16 + 1 + 2 unequal charges on the sphere S² with the logarithmic repulsion −ln r

19 classical particles lie on the unit sphere in ℝ³: 16 of kind A with charge q = 1, 1 of kind B with charge q = 2 and 2 of kind C with charge q = 4. A pair at chord distance r has the energy qq′ times −ln r. Enclose the lowest total energy E₀.

Bounds are rounded outwards (lower ones down, upper ones up). Unless stated otherwise, gaps come from the printed bounds.

With t = x·y = 1 − r²/2, two unit charges have f(t) = −½ ln(2 − 2t). The zonal polynomials of S² are P₁ = t, P₂ = (3t² − 1)/2, P₃ = (5t³ − 3t)/2, P₄ = (35t⁴ − 30t² + 3)/8, … By the addition theorem, Σ_ij z_i z_j P_k(t_ij) ≥ 0 for any weights z.

First take z = q. Then any h = Σ c_k P_k ≤ f with c₁, c₂, … ≥ 0 gives E₀ ≥ [676c₀ − 52h(1)]/2, as Σq = 26 and Σq² = 52. That is the Delsarte–Yudin problem for M = 13 equal particles. If their low multipoles vanished, a particle's partners would have Σ t^j = M⟨t^j⟩ − 1, with the uniform average ⟨t^j⟩, that is −1, 3.3333, −1, 1.6, −1, 0.8571, … The best h of degree m touches f at the nodes t of their Gauss or Radau rule, with weights w, and proves 26 Σ w f. The table uses the unrounded t and w.
m | t (w) | f(t) | lower bound
1 | −1/12 (12) | −0.3866 | −120.7
2 | −1 (2.93), 7/33 (9.08) | −0.6931, −0.2274 | −106.37
3 | −0.632 (5.68), 0.410 (6.32) | −0.5916, −0.08272 | −100.96
4 | −1 (1.16), −0.420 (5.59), 0.477 (5.25) | −0.6931, −0.5217, −0.02278 | −99.83
5 | −0.898 (1.91), −0.341 (5.08), 0.489 (5.01) | −0.6670, −0.4934, −0.01052 | −99.70

A single h touches f at the same t for all pairs, whatever their charges. Instead give pairs of the kinds a and b their own h_ab = c_ab + Σ G_k[a, b] P_k ≤ f. If the matrices G_k are positive semidefinite, each multipole term T_k = ½ Σ_ij q_i q_j G_k[a_i, a_j] P_k(t_ij) is nonnegative, and E is a constant plus Σ_pairs qq′(f − h_ab) + Σ T_k. A certificate of degree 3, checked in interval arithmetic, is
h_AA = −0.24536 + 0.6365 P₁ + 0.2455 P₂ + 0.0996 P₃
h_AB = −0.24747 + 0.6183 P₁ + 0.225 P₂ + 0.0771 P₃
h_AC = −0.25754 + 0.581 P₁ + 0.1837 P₂ + 0.0473 P₃
h_BC = −0.26359 + 0.5644 P₁ + 0.1685 P₂ + 0.0366 P₃
h_CC = −0.27793 + 0.5304 P₁ + 0.1376 P₂ + 0.0225 P₃
The lone B has no pair of its own, and G_k[B, B] = 0.6007, 0.2065, 0.0599. The G_k pass an exact positivity test, with determinants 3.0×10⁻⁹, 5.3×10⁻⁹, 7.8×10⁻¹⁰. The constant is qq′c_ab for each pair, less ½q² Σ_k G_k[a, a] for each particle:
E₀ ≥ 120 × (−0.24536) + 32 × (−0.24747) + 128 × (−0.25754) + 16 × (−0.26359) + 16 × (−0.27793) − 8 × 0.9816 − 2 × 0.8671 − 16 × 0.6905 = −99.62668.

Semidefinite programs give the best certificates. The middle columns are the dual optimum's nearest shell with at least 0.05 partners, as t (partners), and are uncertified.
degree | A around A | A around B | A around C | B around C | C around C | lower bound | seconds
1 | 0.002 (15) | −0.04 (16) | −0.135 (16) | −0.182 (1) | −0.289 (1) | −120.2 | 0.1
2 | 0.329 (11.88) | 0.271 (10.75) | 0.127 (11.26) | 0.055 (1) | −0.117 (1) | −105.55 | 0.2
3 | 0.557 (7.92) | 0.477 (7.89) | 0.269 (8.96) | 0.177 (0.72) | −0.045 (0.67) | −99.62 | 0.2
5 | 0.699 (5.07) | 0.578 (5.34) | 0.351 (7.41) | 0.216 (0.75) | −0.054 (0.63) | −97.233 | 0.3
7 | 0.735 (3.92) | 0.605 (6.07) | 0.406 (6.49) | 0.241 (0.26) | 0.011 (0.62) | −96.8101 | 0.6
12 | 0.734 (4.06) | 0.612 (5.32) | 0.411 (5.85) | 0.249 (0.42) | 0.011 (0.82) | −96.8022 | 1.2
20 | 0.734 (3.99) | 0.611 (5.8) | 0.411 (5.97) | 0.247 (0.27) | 0.009 (0.87) | −96.8017 | 1.9

The best of 800 numerical descents (point group Cs) has its nearest pairs in these ranges (up to four in a row).
pairs | t (partners) | energy of all such pairs
A around A | 0.78 to 0.66 (3.88), 0.33 to 0.18 (2.63), 0.12 to 0.01 (2), −0.18 (0.5) | −28.5167
A around B | 0.64 to 0.53 (7), 0.2 (1), −0.003 to −0.02 (4), −0.6 to −0.65 (3) | −6.7623
A around C | 0.45 to 0.41 (5), 0.34 (1), −0.15 to −0.24 (4), −0.36 (1) | −47.5440
B around C | −0.47 (1) | −8.6400
C around C | 0.03 (1) | −5.2882
So −96.8017 ≤ E₀ ≤ −96.7512. Relative to the correlation energy (the 36.49 saved over random positions), the gap is 8.1% with a single h of degree 5, and with matrices 64% at degree 1, 24% at 2, 7.9% at 3, 1.3% at 5, 0.16% at 7, 0.14% at 12 and 0.14% at 20.

From unrounded values, the last gap comes from f − h on AA pairs (31%), f − h on AC pairs (10%), T₄ (9%), T₇ (9%) and other terms, each no larger (41% in all). In the degree-20 certificate, the top eigenvectors of G₁, G₂, …, times the charges, weight a C 3.52, 2.65, 1.51, 0.3, −0.76, −1.46 times as much as an A, against the charge ratio 4.